N-representability conditions beyond T1 and T2: one N=N bond and two lone pairs of diazirine with its N2–N3 bond stretched to 1.80 Å

Diazirine (CH₂N₂, SMILES C1N=N1, with its heavy atoms numbered from the left), with its N2–N3 bond stretched from 1.22 to 1.80 Å. We keep 8 electrons in 6 atom-centred combinations of RHF/cc-pVDZ orbitals, and freeze the other 14. They are 1 = sp(N2), 2 = sp(N3), 3 = p(N2→N3), 4 = p(N3→N2), 5 = px(N2), 6 = px(N3).

H = Σ h_pq E_pq + ½ Σ (pq|rs)(E_pq E_rs − δ_qr E_ps), where E_pq = a_p†a_q + b_p†b_q, and a and b annihilate up and down electrons. Our bounds are for this finite model, defined by these rounded integrals, with h_pq = h_qp, (pq|rs) = (qp|rs) = (rs|pq) and all others zero. Repulsion integrals under 3 were replaced by their mean field. All energies are in millihartree.
h11 = −3702, h22 = −3702, h33 = −3706, h44 = −3706, h55 = −3396, h66 = −3396, h12 = 19, h13 = −260, h14 = −27, h23 = −27, h24 = −260, h34 = −175, h56 = 54
(11|11) = 770, (11|22) = 237, (11|33) = 649, (11|44) = 292, (11|55) = 639, (11|66) = 256, (22|22) = 770, (22|33) = 292, (22|44) = 649, (22|55) = 256, (22|66) = 639, (33|33) = 752, (33|44) = 381, (33|55) = 633, (33|66) = 319, (44|44) = 752, (44|55) = 319, (44|66) = 633, (55|55) = 671, (55|66) = 284, (66|66) = 671
(13|13) = 96, (14|14) = 3, (15|15) = 105, (23|23) = 3, (24|24) = 96, (26|26) = 105, (34|34) = 12, (35|35) = 41, (46|46) = 41, (56|56) = 5
(11|12) = −4, (11|13) = −7, (11|14) = 18, (11|23) = −18, (11|24) = 31, (11|34) = −20, (11|56) = −22, (22|12) = −4, (22|13) = 31, (22|14) = −18, (22|23) = 18, (22|24) = −7, (22|34) = −20, (22|56) = −22, (33|12) = −4, (33|13) = 50, (33|14) = 7, (33|23) = −21, (33|24) = 42, (33|34) = −3, (33|56) = −14, (44|12) = −4, (44|13) = 42, (44|14) = −21, (44|23) = 7, (44|24) = 50, (44|34) = −3, (44|56) = −14, (55|12) = −4, (55|13) = 17, (55|14) = 8, (55|23) = −19, (55|24) = 30, (55|34) = −9, (55|56) = −18, (66|12) = −4, (66|13) = 30, (66|14) = −19, (66|23) = 8, (66|24) = 17, (66|34) = −9, (66|56) = −18
(12|13) = −3, (12|24) = −3, (13|14) = −10, (13|24) = 10, (13|34) = 9, (13|56) = 3, (15|16) = −7, (15|26) = 7, (15|35) = 22, (15|36) = 4, (15|46) = 6, (23|24) = −10, (24|34) = 9, (24|56) = 3, (25|26) = −7, (26|35) = 6, (26|45) = 4, (26|46) = 22, (34|56) = 5, (35|46) = 7

We want a narrow window on the energy E of the lowest singlet. What should we reach for if even the three-index conditions T1 and T2 aren't enough? The variational 2-RDM (two-electron reduced density matrix) lower bound, or bootstrap, is a semidefinite program. Its unknowns are the one- and two-body moments (expectation values), and it minimizes ⟨H⟩ under conditions that the true state meets. The moments that it finds, the minimizer, need not be those of any state. They can be taken real, and averaged over spin rotations and the changes of orbitals' signs that leave H unchanged. We start with the sum rules ⟨N⟩ = 8, ⟨E_pq N⟩ = 8⟨E_pq⟩ and ⟨S²⟩ = 0, and with ⟨O†O⟩ ≥ 0 for every O that removes two electrons (the P condition), adds two (Q) or moves one (G). Once we have added the three-index conditions, we set a target for the gap. At each step we try several further conditions, and keep the cheapest that meets the target, or else the cheapest that gains at least three quarters as much as the best.

For orbital 1, say, α1 = a1†a1, β1 = b1†b1, α1′ = 1 − α1, n1 = E11, m1 = 2 − n1, q1 = n1 − 1, S1 is its spin, and s1 projects on single occupation. A configuration lists the number of electrons in each orbital. The upper bound comes from a trial state, here the lowest singlet eigenvector, at −17465.247. Its main configurations, with their weights rounded down, are 221111 56.7%, 222011 13.3%, 220211 13.3%, 221120 3.7%, 221102 3.7%, 220220 3.6%. Numbers are computed in floating point unless they are called proved. Proved bounds are rounded outwards. Unproved energies and gains can be off by 1 in their last digit, as we round them so that they add up. Working uses the printed numbers, an expectation value given without working uses the unrounded moments, and a 0 may be a small number rounded.

P, Q and G give −17475.662, which leaves a gap of 10.415. We show a few of the moments, rounded, in units of 10⁻⁴. We mostly pick ones that differ a lot from the trial state's, or that a test below depends on.
moment | meaning | trial state | minimizer
S3·S6 | spin correlation of p(N2→N3) and px(N3) | −704 | −627
S4·S5 | spin correlation of p(N3→N2) and px(N2) | −704 | −627
E31² | a pair from sp(N2) to p(N2→N3) | −336 | −483
E42² | a pair from sp(N3) to p(N3→N2) | −336 | −483
E34E65 | electrons from p(N3→N2) to p(N2→N3) and from px(N2) to px(N3) | 8542 | 9082
E43E65 | electrons from p(N2→N3) to p(N3→N2) and from px(N2) to px(N3) | 4418 | 3660
E63E45 | electrons from p(N2→N3) to px(N3) and from px(N2) to p(N3→N2) | −2398 | −1879
Against the trial state, the minimizer changes the terms of H that move no electrons by −6.37. Among the others, it saves most on moving a pair from sp(N2) to p(N2→N3) (−1.41), then a pair from sp(N3) to p(N3→N2) (−1.41), then an electron from px(N2) to px(N3) (−1.04).

Erdahl's T1 condition is ⟨O†O + OO†⟩ ≥ 0 for any sum O of products of three annihilators. The three-body terms cancel. T2 is like T1, but for products of a creator followed by two annihilators. The negative eigenvalues of the whole T1 matrix, over spin orbitals, add up to −1007 in those units, with most weight on products of the orbitals 366 (14%), 455 (14%), 345 (6%) and 346 (6%). Those of T2 add up to −9314, led by 5†36 (6%), 6†45 (6%), 5†56 (3%) and 6†56 (3%).

To find the numbered tests, we scan thousands of simple inequalities at the minimizer, and pick a few that it breaks, favouring short ones with a large estimated gain.

(1) This tests the amplitude for moving two electrons from p(N3→N2) and px(N2) to p(N2→N3) and px(N3) with the T2 operators u = E46a6, v = E45a5 and w = E36a5, writing (u,v) for ⟨u†v + vu†⟩.
(u,u) = ⟨½ − ½ s6 − ½ q4q6⟩ = 5000 − ½(8410) − ½(−773) = 1181.5
(v,v) = ⟨½ − ½ s5 − ½ q4q5⟩ = 5000 − ½(8410) − ½(822) = 384
(w,w) = ⟨½ − ½ q3q5 − ½ q3q6 + ½ q5q6 − 2 S3·S6⟩ = 5000 − ½(−773) − ½(822) + ½(−1537) − 2(−627) = 5461
(u,v) = ⟨½ E65²⟩ = ½(1218) = 609
(u,w) = ⟨−½ E34E65 − ½ E64E35⟩ = −½(9082) − ½(−3864) = −2609
(v,w) = ⟨½ E63E45⟩ = ½(−1879) = −939.5
For O = 3u − 2v + w, (O,O) = 9(1181.5) + 4(384) + 5461 − 12(609) + 6(−2609) − 4(−939.5) = −1573.5, which is impossible. The trial state gives 844.

(2) This tests the amplitude for moving two electrons from p(N3→N2) and px(N2) to p(N2→N3) and px(N3) with the T2 operators u = b6†a4a5, v = b5†a3a5 and w = b5†a4a6.
(u,u) = ⟨α4α5β6′ + α4′α5′β6⟩ = ⟨¼ + ¼ q4q5 − ¼ q4q6 − ¼ q5q6 + ⅓ S4·S5 + ⅓ S4·S6 + ⅓ S5·S6⟩ = 2500 + ¼(822) − ¼(−773) − ¼(−1537) + ⅓(−627) + ⅓(584) + ⅓(−6258) ≈ 1183
(v,v) = ⟨α3α5β5′ + α3′α5′β5⟩ = ⟨½ s5 + ⅔ S3·S5⟩ = ½(8410) + ⅔(584) ≈ 4594
(w,w) = ⟨α4β5′α6 + α4′β5α6′⟩ = ⟨¼ − ¼ q4q5 + ¼ q4q6 − ¼ q5q6 + ⅓ S4·S5 + ⅓ S4·S6 + ⅓ S5·S6⟩ = 2500 − ¼(822) + ¼(−773) − ¼(−1537) + ⅓(−627) + ⅓(584) + ⅓(−6258) ≈ 385
(u,v) = ⟨−a3†b6†b5a4⟩ = ⟨−⅓ E34E65 − ⅙ E64E35⟩ = −⅓(9082) − ⅙(−3864) ≈ −2383
(u,w) = ⟨−a6†b6†b5a5⟩ = ⟨−½ E65²⟩ = −½(1218) = −609
(v,w) = ⟨a4†a6†a5a3⟩ = ⟨⅙ E43E65 − ⅙ E63E45⟩ = ⅙(3660) − ⅙(−1879) ≈ 923
For O = 5u + 2v + 2w, (O,O) = 25(1183) + 4(4594) + 4(385) + 20(−2383) + 20(−609) + 8(923) = −2965, which is impossible. The trial state gives 808.

T2′ extends T2 by letting each of its two squares add its own single annihilators, on any of the same orbitals, to O.
Adding all of T1, which costs 2695, leaves 7.376. Adding all of T2′ as well, which costs 30201, leaves 1.222.

Step 1. Together they give −17466.469, which leaves a gap of 1.222. We set a target of 0.05.
moment | meaning | trial state | minimizer
s3 | p(N2→N3) singly occupied | 6471 | 6505
s4 | p(N3→N2) singly occupied | 6471 | 6505
S5·S6 | spin correlation of px(N2) and px(N3) | −6198 | −6165
E65 | an electron from px(N2) to px(N3) | 6655 | 6709
E43E65 | electrons from p(N2→N3) to p(N3→N2) and from px(N2) to px(N3) | 4418 | 4271
Against the trial state, the minimizer changes the terms of H that move no electrons by −1.74. Among the others, it saves most on moving an electron from px(N2) to px(N3) (−0.71).

We can ask that a few orbitals have a positive reduced density matrix, with only the electron numbers and spins that the other orbitals can complete. Its higher moments are new unknowns, shared with any other condition on those orbitals.
A condition's cost is its number of Lagrange multipliers: one for an equation or inequality, and r(r + 1)/2 for each spin block with r rows, which makes 2034 for P, Q and G. Its least eigenvalue is that of its matrix at the current minimizer, in the moments' units, with a row for each distinct product of operators. Its gain is the rise in the bound when we add it and solve again. A density matrix has a row for each allowed state. Higher moments are chosen to make the least eigenvalue as large as possible, even where kept conditions share them.
To search for good orbitals for a type and size of condition, we find its least eigenvalue on up to 20 sets, and try those where it is lowest.
condition | cost | least eigenvalue | gain
density matrix of {1,2,3} | 91 | 0 | 0.000
density matrix of {1,3,5,6} | 507 | −0.35 | 0.159
density matrix of {2,4,5,6} | 507 | −0.35 | 0.159
density matrix of {3,4,5,6} | 507 | −1.0 | 0.287
density matrices of all triples | 1820 | −0.05 | 0.017
We keep the density matrix of {3,4,5,6}, and the gap falls to 0.935.

Step 2.
moment | meaning | trial state | minimizer
S3·S6 | spin correlation of p(N2→N3) and px(N3) | −704 | −719
S4·S5 | spin correlation of p(N3→N2) and px(N2) | −704 | −719
S5·S6 | spin correlation of px(N2) and px(N3) | −6198 | −6168
E31 | an electron from sp(N2) to p(N2→N3) | 313 | 333
E65 | an electron from px(N2) to px(N3) | 6655 | 6697

The Brillouin conditions are ⟨[H, E_pq]⟩ = 0, which holds in any eigenstate.
condition | cost | least eigenvalue | gain
Brillouin conditions | 15 | – | 0.003
density matrix of {1,2,4} | 91 | 0.01 | 0.000
density matrix of {1,3,4,5} | 507 | −0.22 | 0.364
density matrix of {1,3,5,6} | 507 | −0.21 | 0.147
density matrix of {2,3,4,6} | 507 | −0.22 | 0.364
density matrix of {2,4,5,6} | 507 | −0.21 | 0.147
We keep the density matrix of {1,3,4,5}, and the gap falls to 0.571.

Step 3.
moment | meaning | trial state | minimizer
m2 | holes in sp(N3) | 91 | 101
q3 | excess electrons in p(N2→N3) | 64 | 72
q4 | excess electrons in p(N3→N2) | 64 | 73
E32 | an electron from sp(N3) to p(N2→N3) | −103 | −92
E65 | an electron from px(N2) to px(N3) | 6655 | 6688

condition | cost | least eigenvalue | gain
density matrix of {1,2,3} | 91 | 0.02 | 0.000
density matrix of {1,3,5,6} | 507 | −0.16 | 0.086
density matrix of {2,3,4,6} | 507 | −0.10 | 0.103
density matrix of {2,3,5,6} | 507 | −0.10 | 0.058
density matrix of {2,4,5,6} | 507 | −0.20 | 0.070
We keep the density matrix of {2,3,4,6}, and the gap falls to 0.468.

Step 4.
moment | meaning | trial state | minimizer
m1 | holes in sp(N2) | 91 | 98
q3 | excess electrons in p(N2→N3) | 64 | 72
q4 | excess electrons in p(N3→N2) | 64 | 72
E31 | an electron from sp(N2) to p(N2→N3) | 313 | 324
E65 | an electron from px(N2) to px(N3) | 6655 | 6685
Against the trial state, the minimizer changes the terms of H that move no electrons by −0.47. Among the others, it saves most on moving an electron from px(N2) to px(N3) (−0.37), then an electron from sp(N2) to p(N2→N3) (−0.18), then an electron from sp(N3) to p(N3→N2) (−0.18).

condition | cost | least eigenvalue | gain
density matrix of {1,2,3} | 91 | 0.01 | 0.000
density matrix of {1,3,5,6} | 507 | −0.18 | 0.083
density matrix of {2,3,5,6} | 507 | −0.05 | 0.048
density matrix of {2,4,5,6} | 507 | −0.18 | 0.083
We keep the density matrix of {1,3,5,6}, and the gap falls to 0.385.

We stop here, at our limit of four steps.

These four additions cost 2028, and fall short of the target. Leaving out each addition in turn would lose 0.349, 0.116, 0.100 and 0.083. With our additions but without T2′, the gap would be 1.356.

For the conditions that we kept, the Lagrange multipliers write H as a constant plus terms with nonnegative expectation values (a sum-of-squares certificate, too long to print). Rounding them and the trial state, checking in exact arithmetic and rounding the result outwards proves −17465.633 ≤ E ≤ −17465.247.
Evaluating the certificate in the trial state shows where the remaining gap is, rounded so as to add up: 0.012 in Q, 0.195 in all of T2′, 0.027 in the density matrix of {3,4,5,6}, 0.039 in the density matrix of {1,3,4,5}, 0.051 in the density matrix of {2,3,4,6} and 0.061 in the density matrix of {1,3,5,6}. The other conditions have under 0.001 each.